An entropy bound for a polygonal well

(a) A particle in the plane has H = −∇² + N² (ħ²/2m = 1), where N = max[|y − 2x|, |−3x − 2y|]. Enclose its lowest energy E₀.
(b) As in (a), with N = max[|y − 6x|, |−3x − 2y|].

Bounds are rounded outwards (lower ones down, upper ones up). Percentage gaps come from the rounded numbers as printed.

(a) Cut the polygon N ≤ 1 into triangles from the origin, which come in opposite pairs. Half of the polygon's sides are
  y − 2x = 1 from (−1/7, 5/7) to (−3/7, 1/7): area 1/7, |∇N|² = 5
  −3x − 2y = 1 from (−3/7, 1/7) to (1/7, −5/7): area 1/7, |∇N|² = 13
So its area is A = 2(1/7 + 1/7) = 4/7, and |∇N|² has the mean μ = 2(5/7 + 13/7)/(4/7) = 9.

The logarithmic Sobolev inequality and Gibbs's principle give βE₀ ≥ 2 + ln(πβ/Z) for every β > 0, where Z = ∫exp(−βN²) = A/β. The best β makes the right side 2. The logarithmic Sobolev bound is E₀ ≥ 2√(π/A) = 2√(7π/4) = √7·√π > 4.68.

A maximum exceeds an average, so N² ≥ (1/4)(y − 2x)² + (3/4)(−3x − 2y)² = 31x²/4 + 8xy + 13y²/4. With that oscillator's matrix M, E₀ ≥ √(tr M + 2√det M) = √(11 + 2√(147/16)) = √(11 + 7√3/2) > 4.13, which is worse.

The state exp(−aN²/2) has the energy μa + 1/a. The best width of the trial state gives E₀ ≤ 2√μ = 2√9 = 6.

So 4.68 ≤ E₀ ≤ 6.00, a gap of 22% of the upper bound. A grid gives about 5.09 (uncertified).

(b) Half of the polygon's sides are
  y − 6x = 1 from (−1/15, 3/5) to (−1/5, −1/5): area 1/15, |∇N|² = 37
  −3x − 2y = 1 from (−1/5, −1/5) to (1/15, −3/5): area 1/15, |∇N|² = 13
So its area is A = 2(1/15 + 1/15) = 4/15, and |∇N|² has the mean μ = 2(37/15 + 13/15)/(4/15) = 25.

The logarithmic Sobolev bound is E₀ ≥ 2√(π/A) = 2√(15π/4) = √15·√π > 6.8.

A maximum exceeds an average, so N² ≥ (3/4)(y − 6x)² + (1/4)(−3x − 2y)² = 117x²/4 − 6xy + 7y²/4. With that oscillator's matrix M, E₀ ≥ √(tr M + 2√det M) = √(31 + 2√(675/16)) = √(31 + 15√3/2) > 6.6, which is worse.

The best width of the trial state gives E₀ ≤ 2√μ = 2√25 = 10.

So 6.8 ≤ E₀ ≤ 10.0, a gap of 32% of the upper bound. A grid gives about 7.98 (uncertified).